Tsirelson's bound for a Bell operator with 6 + 4 observables

Hermitian operators Aᵢ on one system and Bⱼ on another all square to 1. Let E₀ be the least mean of H over all such operators and all states. Does the bound for numbers ±1 still hold?
  (a) H = A₁(B₁ + B₂) + A₂(B₁ − B₂ − B₃ + B₄) + A₃(2B₁ − 2B₂ − 2B₃ − B₄) + A₄(B₁ − 2B₂ + 2B₄) + A₅(B₁ + B₃) + A₆(B₁ − B₃ − 2B₄)
  (b) H = A₁(B₁ + B₂) + A₂(B₁ − B₂ − B₃ + B₄) + A₃(B₁ + B₂ + B₃ − B₄) + A₄(B₁ − B₂ + B₄) + A₅(B₁ − B₃) + A₆(B₁ − B₃ + B₄)
  (c) H = A₁(B₁ + B₂) + A₂(2B₁ − B₂ − B₃ − 2B₄) + A₃(B₁ − 2B₂ + B₃ + B₄) + A₄(B₁ − 2B₂ − B₄) + A₅(B₁ − B₃) + A₆(2B₁ + B₃ + B₄)

Bounds are rounded outwards (lower ones down, upper ones up). Percentages come from the rounded numbers as printed.

(a) Write H = Σ AᵢCᵢ. With numbers ±1, the best A's give −Σ|Cᵢ|, and B₁ = 1 loses nothing. The signs of the B's give Σ|Cᵢ| = 10 for ++++, 12 for +++−, 6 for ++−+, 12 for ++−−, 12 for +−++, 8 for +−+−, 14 for +−−+, 14 for +−−−. So classically H ≥ −14.

For operators, with braces for anticommutators,
  C₁² = 2 + {B₁, B₂}
  C₂² = 4 − {B₁, B₂} − {B₁, B₃} + {B₁, B₄} + {B₂, B₃} − {B₂, B₄} − {B₃, B₄}
  C₃² = 13 − 4{B₁, B₂} − 4{B₁, B₃} − 2{B₁, B₄} + 4{B₂, B₃} + 2{B₂, B₄} + 2{B₃, B₄}
  C₄² = 9 − 2{B₁, B₂} + 2{B₁, B₄} − 4{B₂, B₄}
  C₅² = 2 + {B₁, B₃}
  C₆² = 6 − {B₁, B₃} − 2{B₁, B₄} + 2{B₃, B₄}
Weights are chosen roughly in proportion to 1/√⟨Cᵢ²⟩ at a numerical minimum of ⟨H⟩. The anticommutators cancel or fit into squares: W = 5C₁² + C₂² + C₃² + C₄² + 6C₅² + C₆² = 54 − 2{B₁, B₂} − {B₁, B₄} + 5{B₂, B₃} − 3{B₂, B₄} + 3{B₃, B₄} = 71 − [(1/2)(2B₁ + 2B₂ + B₄)² + (1/6)(4B₂ − 6B₃ + 3B₄)² + (−B₂ + B₃)² + (1/3)B₂²] ≤ 71. As ⟨AᵢCᵢ⟩² ≤ ⟨Cᵢ²⟩, Cauchy–Schwarz gives ⟨H⟩² ≤ (1/5 + 1 + 1 + 1 + 1/6 + 1)·71 = 9301/30, and E₀ ≥ −17.6078.

In a singlet, spin components along unit vectors a and b have the mean product −a·b, so an Aᵢ along Cᵢ gives minus its length. With Pauli matrices Z and X, take B₁ = Z, B₂ = −(3/5)Z − (4/5)X, B₃ = −(4/5)Z − (3/5)X, B₄ = −(3/5)Z + (4/5)X. Then
  C₁ = (2/5)Z − (4/5)X, of length 2√5/5
  C₂ = (9/5)Z + (11/5)X, of length √202/5
  C₃ = (27/5)Z + 2X, of length √829/5
  C₄ = Z + (16/5)X, of length √281/5
  C₅ = (1/5)Z − (3/5)X, of length √10/5
  C₆ = 3Z − X, of length √10
and ⟨H⟩ ≤ −16.6427, which breaks the classical bound.

Hence −17.6078 ≤ E₀ ≤ −16.6427, a gap of 37% of the trial state's violation of the classical bound (16.6427 − 14 = 2.6427).

(b) The signs of the B's give Σ|Cᵢ| = 6 for ++++, 10 for +++−, 10 for ++−+, 8 for ++−−, 6 for +−++, 4 for +−+−, 14 for +−−+, 6 for +−−−. So classically H ≥ −14.

For operators,
  C₁² = 2 + {B₁, B₂}
  C₂² = 4 − {B₁, B₂} − {B₁, B₃} + {B₁, B₄} + {B₂, B₃} − {B₂, B₄} − {B₃, B₄}
  C₃² = 4 + {B₁, B₂} + {B₁, B₃} − {B₁, B₄} + {B₂, B₃} − {B₂, B₄} − {B₃, B₄}
  C₄² = 3 − {B₁, B₂} + {B₁, B₄} − {B₂, B₄}
  C₅² = 2 − {B₁, B₃}
  C₆² = 3 − {B₁, B₃} + {B₁, B₄} − {B₃, B₄}
Then W = 6C₁² + 2C₂² + 3C₃² + 2C₄² + 3C₅² + 2C₆² = 50 + 5{B₁, B₂} − 4{B₁, B₃} + 3{B₁, B₄} + 5{B₂, B₃} − 7{B₂, B₄} − 7{B₃, B₄} = 93 − [(1/3)(3B₁ − 5B₂ + 4B₃ − 3B₄)² + (1/6)(2B₂ + 5B₃ + 6B₄)² + (1/7)(6B₃ + 7B₄)² + (5/14)B₃²] ≤ 93. So ⟨H⟩² ≤ (1/6 + 1/2 + 1/3 + 1/2 + 1/3 + 1/2)·93 = 217, and E₀ ≥ −√217 ≥ −14.7310.

Take B₁ = Z, B₂ = −(3/5)Z − (4/5)X, B₃ = −(4/5)Z − (3/5)X, B₄ = (4/5)Z + (3/5)X. Then
  C₁ = (2/5)Z − (4/5)X, of length 2√5/5
  C₂ = (16/5)Z + 2X, of length 2√89/5
  C₃ = −(6/5)Z − 2X, of length 2√34/5
  C₄ = (12/5)Z + (7/5)X, of length √193/5
  C₅ = (9/5)Z + (3/5)X, of length 3√10/5
  C₆ = (13/5)Z + (6/5)X, of length √205/5
and ⟨H⟩ ≤ −14.5398, which breaks the classical bound.

Hence −14.7310 ≤ E₀ ≤ −14.5398, a gap of 35% of the trial state's violation of the classical bound (14.5398 − 14 = 0.5398).

(c) The signs of the B's give Σ|Cᵢ| = 11 for ++++, 7 for +++−, 9 for ++−+, 11 for ++−−, 11 for +−++, 13 for +−+−, 11 for +−−+, 13 for +−−−. So classically H ≥ −13.

For operators,
  C₁² = 2 + {B₁, B₂}
  C₂² = 10 − 2{B₁, B₂} − 2{B₁, B₃} − 4{B₁, B₄} + {B₂, B₃} + 2{B₂, B₄} + 2{B₃, B₄}
  C₃² = 7 − 2{B₁, B₂} + {B₁, B₃} + {B₁, B₄} − 2{B₂, B₃} − 2{B₂, B₄} + {B₃, B₄}
  C₄² = 6 − 2{B₁, B₂} − {B₁, B₄} + 2{B₂, B₄}
  C₅² = 2 − {B₁, B₃}
  C₆² = 6 + 2{B₁, B₃} + 2{B₁, B₄} + {B₃, B₄}
Then W = 6C₁² + C₂² + C₃² + C₄² + 2C₅² + C₆² = 45 − {B₁, B₃} − 2{B₁, B₄} − {B₂, B₃} + 2{B₂, B₄} + 4{B₃, B₄} = 61 − [(B₂ + B₃ − 2B₄)² + (B₁ − B₃ + 2B₄)² + 2(B₁ + B₃)²] ≤ 61. So ⟨H⟩² ≤ (1/6 + 1 + 1 + 1 + 1/2 + 1)·61 = 854/3, and E₀ ≥ −16.8721.

Take B₁ = Z, B₂ = −(4/5)Z − (3/5)X, B₃ = X, B₄ = −(3/5)Z + (4/5)X. Then
  C₁ = (1/5)Z − (3/5)X, of length √10/5
  C₂ = 4Z − 2X, of length 2√5
  C₃ = 2Z + 3X, of length √13
  C₄ = (16/5)Z + (2/5)X, of length 2√65/5
  C₅ = Z − X, of length √2
  C₆ = (7/5)Z + (9/5)X, of length √130/5
and ⟨H⟩ ≤ −15.6296, which breaks the classical bound.

Hence −16.8721 ≤ E₀ ≤ −15.6296, a gap of 47% of the trial state's violation of the classical bound (15.6296 − 13 = 2.6296).